Completing the square for LiH₅⁷⁺ as a square umbrella

Nucleus 1 (charge 1) is at (0,0,0); nuclei 2–5 (charge 1) are at height z = −0.48, 0.56 from the z axis, at azimuths 0°, 90°, 180° and 270°; nucleus 6 (charge 3) is at (0,0,0.64). They are held fixed. An electron in ℝ³, at distances r₁, …, r₆ from them, has H = −½Δ − 1/r₁ − … − 1/r₅ − 3/r₆ in atomic units. We bound its ground energy E from below by an inequality that holds point by point.

Bounds are rounded outwards (lower ones down, upper ones up), and the proved floor on W also leaves a small margin. Gaps, and the percentages of them closed, come from the printed numbers.

For any real vector field F, ‖∇ψ + Fψ‖² ≥ 0 shows that E is at least the infimum of W = V + ½div F − ½|F|², V being H's potential. With unit vectors uᵢ pointing away from the nuclei, div uᵢ = 2/rᵢ. So F = u₁ + u₂ + u₃ + u₄ + u₅ + 3u₆ cancels V exactly, but reaches |F| = 8 far away and proves only E ≥ −32.

The point group C₄v makes the sites within {2–5} equivalent. The distances are
site | to 1 | to 2 | to 3 | to 4 | to 5 | to 6
1 | 0 | 0.738 | 0.738 | 0.738 | 0.738 | 0.64
2 | 0.738 | 0 | 0.792 | 1.12 | 0.792 | 1.25
6 | 0.64 | 1.25 | 1.25 | 1.25 | 1.25 | 0

Keep those cusps but let F = Σ fᵢuᵢ weaken with tᵢ = rᵢ/(rᵢ + 0.8). Then V + ½div F = Σ [(fᵢ − Zᵢ)/rᵢ + ½uᵢ·∇fᵢ], Zᵢ being the charges. Tuning the coefficients, and then searching among round ones nearby, gives
f₁ = 1 − 6.2t₁ − 6.4t₁² − 0.5t₁(t₂+t₃+t₄+t₅) + 3t₁t₆,
f₂ = 1 − 0.8t₂ − 2.3t₂² − 0.7t₂t₁ + 3.1t₂(t₃+t₅) − 1.8t₂t₄ + 0.2t₂t₆,
f₆ = 3 − 0.8t₆ + 0.8t₆² − 1.3t₆t₁ + 1.4t₆(t₂+t₃+t₄+t₅),
and the others by symmetry. Far away every t is 1, so Σ fᵢ = (−10.6) + 4×1.8 + 7.3 = 3.9 and W = −7.605. At some nearer points, in floating point, with W from the two rounded columns before it:
point | all tᵢ | all fᵢ | V + ½div F | ½F² | W
centroid | 0.21 0.44 0.44 0.44 0.44 0.52 | −0.45 1.03 1.03 1.03 1.03 3.92 | −8.523 | 1.445 | −9.968
midway 1–6 | 0.29 0.55 0.55 0.55 0.55 0.29 | −1.36 1.12 1.12 1.12 1.12 3.61 | −7.912 | 0.865 | −8.777
midway 1–2 | 0.32 0.32 0.46 0.52 0.46 0.54 | −1.36 1.08 0.91 1.08 0.91 3.89 | −8.226 | 1.320 | −9.546
midway 2–3 | 0.44 0.33 0.33 0.53 0.53 0.60 | −2.53 0.99 0.99 0.93 0.93 3.90 | −7.423 | 2.407 | −9.830
midway 2–4 | 0.38 0.41 0.41 0.41 0.41 0.58 | −1.88 0.97 0.97 0.97 0.97 3.87 | −8.019 | 1.977 | −9.996
At a nucleus W stays finite, but can depend on the direction of approach: −9.05 ± 0.84 at 1, −8.53 ± 1.23 at 2 and −10.02 ± 0.06 at 6. The lowest value that a search finds is −10.078, at the distances 0.67, 1.1, 1.3, 1.3, 1.2, 0.31 from the nuclei. Points prove nothing between them, so interval arithmetic covers space, up to symmetry, with about 100000 boxes, and proves W ≥ −10.09 in all of them and beyond. Hence E ≥ −10.09.

W is concave in the coefficients, so tuning them is a convex problem. The proved floors below come from unrounded coefficients, tuned with a penalty on their size and a margin far away to spare boxes; the last column is the optimum without those, on sample points and uncertified. If ten million boxes give no proof, the penalty is raised, and the table counts only the last try. Gaps are measured from the top of −9.727 ≤ E ≤ −9.710, which 16 Sturmian shells give in 3.1 s.
terms in fᵢ | coefficients | E ≥ | gap/(−E) | boxes | time | optimum
tᵢ | 3 | −13.6 | 40% | 4000 | 0.7 s | −13.5
up to tᵢ² | 6 | −10.62 | 9.4% | 300000 | 1.4 s | −10.61
up to tᵢ⁴ | 12 | −10.48 | 7.9% | 800000 | 3.0 s | −10.39
up to tᵢ², tᵢtⱼ | 14 | −9.87 | 1.6% | 2000000 | 18 s | −9.85
up to tᵢ³, tᵢtⱼ | 17 | −9.84 | 1.3% | 700000 | 7.7 s | −9.83
up to tᵢ⁴, tᵢtⱼ, tᵢ²tⱼ, tᵢtⱼ² | 36 | −9.76 | 0.51% | 9000000 | 63 s | −9.735

From the optimum −10.61, two more powers of tᵢ close 24% of the gap, and the products tᵢtⱼ instead close 84%. Leaving out one product and its symmetric partners lowers the optimum −9.85 to −10.03 for t₁t₆ (0.64 apart) and −9.99 for t₂t₆ (1.25 apart), but widens the fourth row's optimal gap by under a fifth for t₁t₂ (0.738 apart), t₂t₃ (0.792 apart) or t₂t₄ (1.12 apart).